The 0–0 Franck–Condon factor for ¹²¹Sb³²S → ¹²¹Sb³²S⁺

In the photoionization of ¹²¹Sb³²S, each electronic state has a vibrational Hamiltonian H = −B d²/dρ² + V on ρ = r/rₑ > 0, where r is the bond length and z = 1 − 1/ρ. In cm⁻¹, for the reduced mass 25.286 u, without rotation or electron spin:

¹²¹Sb³²S (²Π): rₑ = 2.24 Å, B = 0.1329, V = 427600z² − 603000z³ − 1025000z⁴ − 1024000z⁵ + 43000000z⁶, fitted to CCSD(T)/def2-TZVPP energies from 2.02 to 2.52 Å.
¹²¹Sb³²S⁺ (¹Σ⁺): rₑ = 2.172 Å, B = 0.1413, V = 502100z² − 681000z³ − 1115000z⁴ + 306000z⁵ + 50000000z⁶, fitted to CCSD(T)/def2-TZVPP energies from 1.95 to 2.44 Å.

Outside those ranges each V is only made to keep a single well. These rounded numbers define the problem. Use energy bounds to enclose q, the squared overlap in r of the two exact ground states. All claims are about this model, not about experiment.

Bounds, including any figure marked "at least", are rounded outwards (lower ones down, upper ones up), with Eckart's ε − L and α rounded up, and β − L down. Percentages, ratios and ⟨V⟩ (as ε less the kinetic energy) come from the printed numbers, but ε − L for several functions does not.

If a trial state has energy ε, and L ≤ E₀ and ε < β ≤ E₁, then Eckart's inequality limits its angle α from the ground state: sin²α ≤ (ε − L)/(β − L), in radians. A better L is Temple's, ε − σ²/(β − ε), where σ² is the energy variance. Kratzer's potential D(z − η)² supplies a first L, and β, through its levels D(1 − η)²(1 − g/n²), with g = D/B and n = v + ½ + √(g + ¼).

For ¹²¹Sb³²S, V ≥ 325700(z − 0.00025)² − 0.09 (g = 2450700) gives L = 207.7, and V ≥ 324000z² gives β = 621.6. The state ρ^1789.06 exp(−1787ρ) has kinetic energy 0.1329·1787²/3577.12 = 118.643 and ⟨V⟩ ≈ 119.208, so ε ≤ 237.851. Then sin²α ≤ 30.2/413.9, and α ≤ 0.274. Its energy variance is 48.04, so Temple's bound is L = 237.725, which gives sin²α ≤ 0.126/383.8 and α ≤ 0.0182. On a grid, uncertified, α = 0.0049.

For ¹²¹Sb³²S⁺, V ≥ 397200z² (g = 2811000) gives L = 236.8, and V ≥ 400000(z − 0.0006)² − 1 gives β = 710.4. The state ρ^1882 exp(−1880ρ) has kinetic energy 0.1413·1880²/3763 = 132.716 and ⟨V⟩ ≈ 133.108, so ε ≤ 265.824. Then sin²α ≤ 29.1/473.6, and α ≤ 0.251. Its energy variance is 51.94, so Temple's bound is L = 265.706, which gives sin²α ≤ 0.118/444.6 and α ≤ 0.0163. On a grid, uncertified, α = 0.0046.

In r the trial states decay as exp(−797.76786r) and exp(−865.56169r), and peak at 2.2426 and 2.1743 Å. With I(n, k) = Γ(n)/kⁿ their overlap is

I(3672.06, 1663.32955)/√(I(3579.12, 1595.53572)·I(3765, 1731.12338)) ≈ 0.64477 ≈ cos 0.87008.

Angles between states obey the triangle inequality, so with Temple's bounds the exact states are 0.87008 ± 0.0345 apart, and 0.381 ≤ q ≤ 0.450. The table's later rows mix in neighbouring powers of ρ, equally on both sides, and θ is the angle between the two trial states.

functions | L from | ε − L of ¹²¹Sb³²S | α of ¹²¹Sb³²S | ε − L of ¹²¹Sb³²S⁺ | α of ¹²¹Sb³²S⁺ | θ | q | width/0.416446 | time
1 | Kratzer | 30.2 | 0.274 | 29.1 | 0.251 | 0.8701 | [0.03, 0.89] | 207% | –
1 | Temple | 0.126 | 0.0182 | 0.118 | 0.0163 | 0.87008 | [0.381, 0.450] | 17% | 5 ms
3 | Temple | 0.125 | 0.0181 | 0.117 | 0.0163 | 0.86988 | [0.382, 0.451] | 17% | 9 ms
5 | Temple | 4.39×10⁻⁵ | 0.000339 | 3.40×10⁻⁵ | 0.000277 | 0.8693594 | [0.4158, 0.4171] | 0.31% | 10 ms
7 | Temple | 1.92×10⁻⁶ | 7.08×10⁻⁵ | 1.37×10⁻⁶ | 5.56×10⁻⁵ | 0.8693566 | [0.41631, 0.41657] | 0.062% | 20 ms
9 | Temple | 1.17×10⁻⁸ | 5.53×10⁻⁶ | 6.59×10⁻⁹ | 3.85×10⁻⁶ | 0.869356385 | [0.416426, 0.416446] | 0.0048% | 30 ms

Three functions gain almost nothing over one. From 1 to 9 functions the sum of Temple's two gaps shrinks 1.3×10⁷-fold, but that of the angles, which go as their square roots, only 3700-fold. In the last row ¹²¹Sb³²S contributes 59% of the total. Harmonic states exp(−a(r − rₑ)²/2), with a₁ = 357.487 and a₂ = 399.581 Å⁻² and centres 0.068 Å apart, would give q = [2√(a₁a₂)/(a₁ + a₂)]·exp(−0.068²a₁a₂/(a₁ + a₂)) ≈ 0.417274, too high by at least 0.00082. In the Franck–Condon approximation, at least 58.3% of the transitions leave ¹²¹Sb³²S⁺ vibrationally excited. The nine functions put the zero-point energies in [237.81700, 237.81701] and [265.79053, 265.79054], so it changes by an amount in [27.97352, 27.97354] cm⁻¹.

Gaps and ratios use the printed bounds unless stated. Intermediate decimals and uncertified values are each rounded from full precision.